A particle in a polyomino of 22 squares

· · A · · ·
· B C D · ·
E F G H · I
J K L M N O
P Q R S · T
· U V · · ·

A to V are unit squares. Bound the lowest eigenvalue λ of the continuum −∇² in the lettered region, with ψ = 0 on its walls. Which shared edges matter most to the lower bound?

Bounds are rounded outwards (lower ones down, upper ones up). Gaps, losses and percentages come from the printed bounds.

Enlarging the region lowers λ, so the enclosing 6×6 box gives λ ≥ π²(1/36 + 1/36) ≥ 0.5483. Rounding it into a disc of the same area 22 also lowers it (Faber–Krahn), so λ ≥ 2.4048²π/22 ≥ 0.8258. Along a wall-to-wall chord of length ℓ, the kinetic energy is at least π²/ℓ² per unit probability. Summed over the axis-parallel chords through a point, 1/ℓ² is 1/36 + 1/36 = 1/18 in L; 1/36 + 1/25 = 61/900 in K; 1/36 + 1/16 = 13/144 in G, M and R; 1/25 + 1/16 = 41/400 in F and Q; 1/16 + 1/16 = 1/8 in H and S; 1/36 + 1/9 = 5/36 in C, J and O; and no less in A, B, D, E, I, N, P, T, U and V. So λ ≥ π²/18 ≥ 0.5483.

The inscribed 3×4 rectangle BCDFGHKLMQRS gives λ ≤ 25π²/144 ≤ 1.714. A better trial state mixes the normalized ground states of three rectangles, each extended by zero: u₁ on BCDFGHKLMQRS (3×4, level 1.714), u₂ on EFGHJKLMPQRS (4×3, level 1.714) and u₃ on BCFGKLQRUV (2×5, level 2.863). Where they overlap, (∫uᵢuⱼ, ∫∇uᵢ·∇uⱼ) is (0.794, 0.980) for u₁u₂; (0.753, 1.13) for u₁u₃; (0.768, 0.778) for u₂u₃. These are rounded to the safe side, and ψ = 8u₁ + 10u₂ + 3u₃ has ∫ψ² ≥ 382.264 and ∫|∇ψ|² ≤ 564.583, so λ ≤ 1.477.

Hersch's method gives each shared edge its own number p, and adds p∫ψ² over that edge to the energy on one side and −p∫ψ² on the other, which changes nothing in total. Each square then separates into intervals with these Robin coefficients at their ends (∞ at walls), and λ is at least the lowest square's level. The table gives each interval's two coefficients and its ground state, with rounded constants and coordinates measured within the square, and adds up the exact levels, each rounded down.

square | x ends: ground state | y ends: ground state | level ≥
A | (∞, ∞): sin(πx) | (−2.97, ∞): sinh(2.95(1−y)) | 9.869 − 8.726 = 1.143
B | (∞, −0.42): sin(1.25x) | (−1.14, ∞): sinh(0.657(1−y)) | 1.551 − 0.432 = 1.119
C | (0.42, 0.91): cos(1.07x − 0.37) | (−0.76, 2.97): sinh(0.165(1−y) + 0.056) | 1.155 − 0.028 = 1.127
D | (−0.91, ∞): sin(0.515(1−x)) | (−0.69, ∞): sin(0.935(1−y)) | 0.265 + 0.874 = 1.139
E | (∞, −1.24): sinh(0.869x) | (−0.28, ∞): sin(1.37(1−y)) | −0.756 + 1.874 = 1.118
F | (1.24, −0.16): sin(0.800x + 0.57) | (−0.24, 1.14): sin(0.691(1−y) + 0.55) | 0.640 + 0.478 = 1.118
G | (0.16, 0.63): cos(0.835x − 0.19) | (−0.14, 0.76): cos(0.651y + 0.21) | 0.697 + 0.423 = 1.120
H | (−0.63, ∞): sin(1.02(1−x)) | (−0.34, 0.69): sin(0.321(1−y) + 0.44) | 1.031 + 0.103 = 1.134
I | (∞, ∞): sin(πx) | (−2.97, ∞): sinh(2.95(1−y)) | 9.869 − 8.726 = 1.143
J | (∞, −0.82): sin(0.722x) | (0.37, 0.28): cos(0.784y − 0.44) | 0.520 + 0.614 = 1.134
K | (0.82, −0.08): cos(0.733x − 0.84) | (0.38, 0.24): cos(0.765y − 0.46) | 0.536 + 0.585 = 1.121
L | (0.08, 0.64): cos(0.785x − 0.10) | (0.4, 0.14): cos(0.709y − 0.51) | 0.616 + 0.502 = 1.118
M | (−0.64, 2.95): sin(0.487(1−x) + 0.16) | (0.64, 0.34): cos(0.943y − 0.60) | 0.236 + 0.888 = 1.124
N | (−2.95, 1.78): cosh(2.95(1−x) + 0.70) | (∞, ∞): sin(πy) | −8.726 + 9.869 = 1.143
O | (−1.78, ∞): sinh(1.65(1−x)) | (2.97, 2.97): sin(1.97y + 0.59) | −2.738 + 3.881 = 1.143
P | (∞, −1.17): sinh(0.726x) | (∞, −0.37): sin(1.29y) | −0.528 + 1.668 = 1.140
Q | (1.17, −0.05): cos(0.873x − 0.93) | (1.39, −0.38): sin(0.599y + 0.41) | 0.761 + 0.358 = 1.119
R | (0.05, 0.96): cos(0.883x − 0.057) | (1.43, −0.4): sin(0.582y + 0.39) | 0.780 + 0.338 = 1.118
S | (−0.96, ∞): sin(0.345(1−x)) | (∞, −0.64): sin(1.00y) | 0.119 + 1.005 = 1.124
T | (∞, ∞): sin(πx) | (∞, −2.97): sinh(2.95y) | 9.869 − 8.726 = 1.143
U | (∞, −0.04): sin(1.54x) | (∞, −1.39): sinh(1.12y) | 2.386 − 1.266 = 1.120
V | (0.04, ∞): sin(1.60(1−x)) | (∞, −1.43): sinh(1.19y) | 2.546 − 1.407 = 1.139

Hence λ ≥ 1.118, set by E, F, L and R. Subdividing tightens this. Each row below uses the optimal p on its grid for the lower bound, and Rayleigh–Ritz with piecewise biquadratic functions for the upper one. Graded parts grow as 1:3:5:… from both ends.

parts per side | numbers p | functions | lower | upper | gap/upper | time
1 | 30 | 61 | 1.122 | 1.200 | 6.5% | 8 ms
2 equal | 148 | 297 | 1.148 | 1.192 | 3.7% | 20 ms
4 equal | 648 | 1297 | 1.167 | 1.189 | 1.9% | 60 ms
8 equal | 2704 | 5409 | 1.1776 | 1.1868 | 0.78% | 0.2 s
8 graded | 2704 | 5409 | 1.1813 | 1.1860 | 0.40% | 0.2 s
16 graded | 11040 | 22081 | 1.1844 | 1.1858 | 0.12% | 1.1 s

The certificate's 1.118 closes 81% of the gap between Faber–Krahn's 0.8258 and the upper bound 1.1858.

The undivided squares give 1.122 with optimal p. Here one edge at a time is held at p = 0, a plain Neumann cut, and the others are re-optimized.

edge | size of its best p | λ ≥ | loss
M–N | 2.95 | 1.034 | 0.088
E–F | 1.24 | 1.038 | 0.084
J–K | 0.83 | 1.043 | 0.079
R–V | 1.44 | 1.046 | 0.076
B–F | 1.14 | 1.049 | 0.073
L–M | 0.64 | 1.054 | 0.068
Q–U | 1.39 | 1.054 | 0.068
P–Q | 1.17 | 1.057 | 0.065
C–G | 0.76 | 1.060 | 0.062
R–S | 0.96 | 1.066 | 0.056
G–H | 0.64 | 1.068 | 0.054
A–C | 2.97 | 1.070 | 0.052
L–R | 0.40 | 1.088 | 0.034
K–Q | 0.38 | 1.093 | 0.029

No other edge costs more than the last row.